Local energies of the spin-(3/2, ½, ½) Heisenberg branched chain with single-ion anisotropy and a field along z

Each cell n ∈ ℤ has spins aₙ, bₙ and cₙ of lengths 3/2, ½ and ½ (ħ = 1), and

H = Σₙ [−aₙ·cₙ − cₙ·aₙ₊₁ + 0.5 aₙ·bₙ + 0.25 (aᶻₙ)² − aᶻₙ − bᶻₙ − cᶻₙ].

Bound the ground-state energy per cell, e, by Barta's inequality with Jastrow functions.

Bounds are rounded outwards (lower ones down, upper ones and ⟨H⟩ up), but values after ≈ are rounded to the nearest. Gaps come from the printed bounds.

Turning every bₙ by π about z leaves no positive off-diagonal element. The ground state is then nonnegative, so for any ψ > 0, e is an average of the local energy Hψ/ψ per cell over configurations, and at least its minimum. For spins of length s and z component m, put ψ = φ Π √binomial(2s, s + m). A step from m to m ± 1 then contributes s ∓ m in place of a square root. A pattern lists the sites in the order a₁, b₁, c₁, a₂, … and repeats. Single and double arrows are m = ±½ and ±3/2.

For φ = 1 the local energy is −3.0625 on ⇑↑↑, −2.0625 on ⇑↑↓, −3.5625 on ⇑↓↑ and −2.5625 on ⇑↓↓, and a search of all patterns finds nothing lower than −3.5625.

For φ = Πₙ u^(bᶻₙ) v^(cᶻₙ), lowering aᶻₙ and raising cᶻₙ multiplies φ by v; lowering cᶻₙ and raising aᶻₙ₊₁, by v⁻¹; lowering aᶻₙ and raising bᶻₙ, by u.

pattern | local energy | at u = 3/7, v = 4/3
⇑↑↑ | −3.0625 | −3.0625
⇑↑↓ | 0.9375 − 3v | −3.0625
⇑↓↑ | −2.8125 − 0.75u | −3.1339
⇑↓↓ | 1.1875 − 3v − 0.75u | −3.1339
↑↑↑ | −1.8125 − 0.25u⁻¹ − v⁻¹ | −3.1458
↑↑↓ | 0.1875 − 0.25u⁻¹ − 2v | −3.0625

Each piece of the local energy depends on at most three consecutive spins, so a configuration is a path through overlapping words, and the lowest is a cycle. The table shows a few, including the lowest from a search of them all, the pattern ↑↑↑, so e ≥ −151/48 ≈ −3.1458.

A matrix-product state of bond dimension 32 gives e ≤ −3.0836. Each row below optimizes one factor for every product of z components of its type, but for the conserved total, whose factor affects only ⟨H⟩ and is tuned for that. Distances count places in the order above. The factors printed above were simplified, so a row of the same type can do better. A gap is the distance to −3.0836 as a fraction of that bound's depth below the infinite-temperature energy of 0.3125.

products | factors | e ≥ | gap | some lowest patterns | ⟨H⟩ in ψ | time without ⟨H⟩
one site, degree ≤ 2 | 3 | −3.139 | 1.6% | ⇑↓↑, ⇑↓↓, ↑↑↑ | −3.067 | 0.02 s
pairs, distance ≤ 1 | 6 | −3.121 | 1.1% | ⇑↓↑, ↑↑↑, ⇑↑↓↑↑↑ | −3.072 | 0.05 s
pairs, distance ≤ 2 | 9 | −3.107 | 0.69% | ⇑↓↑, ⇑↑↑⇑↓↓, ⇑↑↑↑↑↑ | −3.0751 | 0.1 s
pairs, distance ≤ 3 | 12 | −3.099 | 0.45% | ⇑↓↑, ⇑↑↑⇑↑↓, ⇑↑↑⇑↓↑ | −3.073 | 0.4 s
degree ≤ 4, distance ≤ 1 | 11 | −3.118 | 1.0% | ⇑↓↑, ↑↑↑, ⇓↑↑ | −3.0738 | 0.2 s
degree ≤ 4, distance ≤ 2 | 24 | −3.106 | 0.66% | ⇑↓↑, ⇑↑↑⇑↓↓, ⇑↑↑↑↑↑ | −3.0771 | 0.6 s

So local energies and that state give −3.099 ≤ e ≤ −3.0836. The lower bound comes from the optimized factors of the row “pairs, distance ≤ 3”, by a separate certificate that is not printed. For comparison, locally translation-invariant density matrices on eight spins give e ≥ −3.0893 (2 s), a gap of 0.0057, which is 2.7 times narrower than the 0.0154 of local energies. Altogether, with those density matrices, −3.0893 ≤ e ≤ −3.0836.